Sums of squares for the gap of a qutrit chain with a matrix-product ground state

On an infinite chain with the states |0⟩, |1⟩, |2⟩, Ω has amplitudes ⋯A(s₁)A(s₂)⋯, where
A(0) = [[1,2], [1,1]]
A(1) = [[1,2], [2,1]]
A(2) = [[1,1], [1,2]]
In H = Σhᵢ, each h projects 2 adjacent sites on the kernel of their density matrix in Ω. Bound the bulk gap Δ.

All bounds are rounded outwards (lower ones down, upper ones up). The percentage width comes from the printed bounds, as does the percentage after “at least”, which is rounded down.

The entries of A(s₁)A(s₂) give the 2-site states that occur in Ω:
(1,1): 3|00⟩ + 5|01⟩ + 3|02⟩ + 3|10⟩ + 5|11⟩ + 3|12⟩ + 2|20⟩ + 3|21⟩ + 2|22⟩
(1,2): 4|00⟩ + 4|01⟩ + 5|02⟩ + 4|10⟩ + 4|11⟩ + 5|12⟩ + 3|20⟩ + 3|21⟩ + 3|22⟩
(2,1): 2|00⟩ + 3|01⟩ + 2|02⟩ + 3|10⟩ + 4|11⟩ + 3|12⟩ + 3|20⟩ + 5|21⟩ + 3|22⟩
(2,2): 3|00⟩ + 3|01⟩ + 3|02⟩ + 5|10⟩ + 5|11⟩ + 4|12⟩ + 4|20⟩ + 4|21⟩ + 5|22⟩
They span 4 of 9 dimensions. Products of length 2 span all 2×2 matrices and 3 sites have exactly 4 zero-energy states. So on any longer stretch those differ only by their end indices, and Ω is the infinite chain's only one. The range of h is the orthogonal complement, spanned by these orthogonal vectors (squared norms in brackets):
φ₁ = |00⟩ − |01⟩ − |10⟩ + |11⟩ (4)
φ₂ = |00⟩ − |01⟩ + |02⟩ + 2|10⟩ − 2|12⟩ − |20⟩ + |21⟩ − |22⟩ (14)
φ₃ = |00⟩ + 2|01⟩ + 3|02⟩ − 3|10⟩ − 2|11⟩ − 5|12⟩ + 3|20⟩ + 3|22⟩ (70)
φ₄ = 35|00⟩ + 8|01⟩ − 32|02⟩ + 10|10⟩ − 17|11⟩ − |12⟩ + 34|20⟩ − 5|21⟩ − 22|22⟩ (4368)
φ₅ = 59|00⟩ + 23|01⟩ − 38|02⟩ − 7|10⟩ − 43|11⟩ + 10|12⟩ − 78|20⟩ + 20|21⟩ + 62|22⟩ (17780)

The transfer map E(X) = ΣA(s)XA(s)ᵀ is [[3,5,5,9], [4,4,7,6], [4,7,4,6], [6,5,5,6]] on X₁₁,X₁₂,X₂₁,X₂₂. From (x + 3)²(x² − 23x + 32) = 0 its top eigenvalue is λ = (23 + √401)/2, with left eigenvector L = [[1,1.189], [1.189,1.500]] and right R = [[1,0.9512], [0.9512,1]]. The next in modulus is −3, so the correlation length is 0.508.

Upper bound. Superpose, with phases zˣ = e^(ikx), the states in which site x has B in place of A, where B(0) = 0, B(1) = e₁₂ − 3e₂₁, B(2) = −4e₁₂ + 2e₂₁ in matrix units eᵢⱼ. A term of H feels only the copies with B under it, and each φ contributes (from unrounded λ, L and R, here and below):
φ | N = ⟨φ|BA + zAB⟩ | tr(N†LNR)/‖φ‖²
φ₁ | e₁₁ + ze₂₂ | 0.6250 + 0.5655 cos k
φ₂ | −3ze₁₁ + (6+8z)e₁₂ + (−2−9z)e₂₁ + (−8+16z)e₂₂ | 18.67 − 11.98 cos k
φ₃ | (−36−2z)e₁₁ + (−51−4z)e₁₂ + (42+8z)e₂₁ + (63+14z)e₂₂ | 39.51 + 26.86 cos k
φ₄ | (−33−107z)e₁₁ + (51+206z)e₁₂ + (38−97z)e₂₁ + (117+193z)e₂₂ | 22.56 + 21.16 cos k
φ₅ | (−179+72z)e₁₁ + (−294−136z)e₁₂ + (128+132z)e₂₁ + (162−219z)e₂₂ | 3.432 + 2.242 cos k
The sum 84.80 + 38.85 cos k, over λ²tr(LR) = 2204, is the energy per site: 0.02085 at k = π. Less their component −0.251 along Ω, copies 0,1,2,3 sites apart overlap by 0.0503, −0.00412, −0.000728, 0.0000114, and the Fourier sum of all overlaps is the squared norm per site, 0.05707. So Δ ≤ 0.366. The single mode Σₓe^(ikx)(Oₓ − ⟨O⟩)Ω with O = |2⟩⟨0| and k = π gives 0.651. Optimizing B on 1, 2, 3, 4, 5 sites (8, 24, 72, 216, 648 parameters, 2 s) gives Δ ≤ 0.361, 0.302, 0.299, 0.298, 0.298 at k = π.

Lower bounds. Let εₘ be the least nonzero level of m consecutive terms with open ends. Terms more than 1 apart commute, so their products are ≥ 0, and ‖h‖ ≤ 1. Squaring the block and adding its translates, as Knabe did, then gives Δ ≥ (mεₘ − 1)/(m − 1), which no length below makes positive. More flexibly, a semidefinite program makes Σᵢⱼhᵢhⱼ/(m − |i − j|) − γΣhᵢ/m + Y⊗1 − 1⊗Y ≥ 0 on the block, where Y acts on the excited states of m − 1 terms, within each class of strings that they connect. Over all translates Y cancels and only distant products are missing, so H² ≥ γH and Δ ≥ γ.
m | largest matrix | εₘ ≥ | unknowns in Y | γ | seconds
2 | 27 | 0.0674 | 15 | fails (≈ −0.13) | 0.02
3 | 81 | 0.0662 | 276 | 0.0971 | 0.2
4 | 243 | 0.0875 | 3003 | 0.184 | 11

What mattered at m = 3. Each version of that inequality is limited by a worst block state (uncertified), whose products at distance 0, 1, … add up to about the best γ, in units of its energy. With Y = 0 it has 18, 52, 30% of its energy on successive terms, whereas Y forces equal shares.
version | products by distance | γ
Y = 0 | 1.000, −1.415, 0.049 | none
no products beyond distance 1 | 1.000, −1.075 | none
full | 1.0000, −1.0173, 0.1145 | 0.0971

So 0.184 ≤ Δ ≤ 0.298, a width of 38% of the upper bound. The level ε₄ ≤ 0.0876, with 14, 33, 37, 16% of its energy on successive terms, lies at least 52% below Δ: the ends put it inside the bulk gap. A ring of 9 sites has gap 0.259 (uncertified).